Building the Kantorovich potential of four electrons on 8 sites of a triangular lattice

A finite lattice model has four electrons, at most one per site. Along two unit vectors at 60°, the sites are A (2,0), B (3,0), C (1,1), D (2,1), E (3,1), F (0,2), G (1,2), H (2,2):

    A B
   C D E
  F G H

The Coulomb pair energy 60/r is rounded to w = 60, 35, 30, 23 at squared distances r² = 1, 3, 4, 7. The mean occupations are ρ = A 0.6, B 0.8, C 0.4, D 0.5, E 0.5, F 0.3, G 0.4, H 0.5. A plan is a mixture of configurations (lists of occupied sites) with these means, and V is the least mean repulsion of any plan. No quantum state with these occupations has less.

The pair energies are
   B  C  D  E  F  G  H
A 60 60 60 35 30 35 30
B    35 60 60 23 30 35
C       60 30 60 60 35
D          60 35 60 60
E             23 35 60
F                60 30
G                   60

Given any potential u on the sites, call a configuration's repulsion minus its sum of u its net energy. If c is the lowest of the 70 net energies, averaging gives V ≥ c + Σ u_i ρ_i. Start from the Fermi–Amaldi potential, 3/4 of Σ_{j≠i} w_ij ρ_j, rounded: u = A 118, B 110, C 126, D 152, E 121, F 96, G 123, H 115. The lowest is ADEF, with c = 243 − 118 − 152 − 121 − 96 = −244, so V ≥ −244 + 481.2 = 237.2.

If every lowest configuration has at most k electrons in a set S, but ρ(S) > k, raising u on S by δ gains δ(ρ(S) − k), until a fuller configuration ties. Each step scans many sets for an S with a large gain. It lists the configurations that are lowest, then one that ties with them soonest and its present net energy. A site written twice counts double, and is raised by 2δ.
1. S = BCDGH has ρ = 2.6 but gets 1 from ADEF. BCEG has 3 there, at 250 − 110 − 126 − 121 − 123 = −230, so δ = 14/2 = 7. Now u = (118, 117, 133, 159, 121, 96, 130, 122), c = −251, V ≥ 248.4.
2. S = AB has ρ = 1.4 but gets 1 from ADEF, BCEG, BDFH. ABFH has 2 there, at 208 − 118 − 117 − 96 − 122 = −245, so δ = 6. Now u = (124, 123, 133, 159, 121, 96, 130, 122), c = −257, V ≥ 250.8.
3. S = ABDG has ρ = 2.3 but gets 2 from ABFH, ADEF, BCEG, BDFH. ABGH has 3 there, at 250 − 124 − 123 − 130 − 122 = −249, so δ = 8. Now u = (132, 131, 133, 167, 121, 96, 138, 122), c = −273, V ≥ 253.2.
4. S = ABCD has ρ = 2.3 but gets 2 from ABFH, ABGH, ADEF, ADEG, BCEG, BDFH. BCDH has 3 there, at 285 − 131 − 133 − 167 − 122 = −268, so δ = 5. Now u = (137, 136, 138, 172, 121, 96, 138, 122), c = −283, V ≥ 254.7.
5. S = ABBDEEH has ρ = 4.2 but gets 4 from ABFH, ABGH, ADEF, ADEG, BCDH, BCEG, BDFH. ABEG has 5 there, at 255 − 137 − 136 − 121 − 138 = −277, so δ = 6. Now u = (143, 148, 138, 178, 133, 96, 138, 128), c = −307, V ≥ 255.9.

The lowest configurations can now be mixed into ρ, and such a plan attains the bound:
probability | configuration | repulsion | sum of u
0.3 | BCDH | 35 + 60 + 35 + 60 + 35 + 60 = 285 | 592
0.2 | ABEG | 60 + 35 + 35 + 60 + 30 + 35 = 255 | 562
0.2 | ABFH | 60 + 30 + 30 + 23 + 35 + 30 = 208 | 515
0.1 | ADEF | 60 + 35 + 30 + 60 + 35 + 23 = 243 | 550
0.1 | ADEG | 60 + 35 + 35 + 60 + 60 + 35 = 285 | 592
0.1 | BCEG | 35 + 60 + 30 + 30 + 60 + 35 = 250 | 557
Hence V = 0.3·285 + 0.2·255 + 0.2·208 + 0.1·243 + 0.1·285 + 0.1·250 = 255.9, which is 65.12 below the mean field, Σ_{i<j} w_ij ρ_i ρ_j = 321.02. Relative to that 65.12, the gap was 29% initially, 12% after step 1, 4.1% after step 3 and 1.8% after step 4.

An error in the potential leaves the bound valid, at this price:
change | a lowest configuration | change in c | change in Σ u_i ρ_i | loss
u_B + 5 | ABEG | −5 | 4 | 1
u_B − 5 | ADEF | 0 | −4 | 4
u_D + 5 | ADEF | −5 | 2.5 | 2.5
u_D − 5 | ABEG | 0 | −2.5 | 2.5
u_H + 5 | ABFH | −5 | 2.5 | 2.5
u_H − 5 | ABEG | 0 | −2.5 | 2.5
u_G + 5 | ABEG | −5 | 2 | 3
u_G − 5 | ABFH | 0 | −2 | 2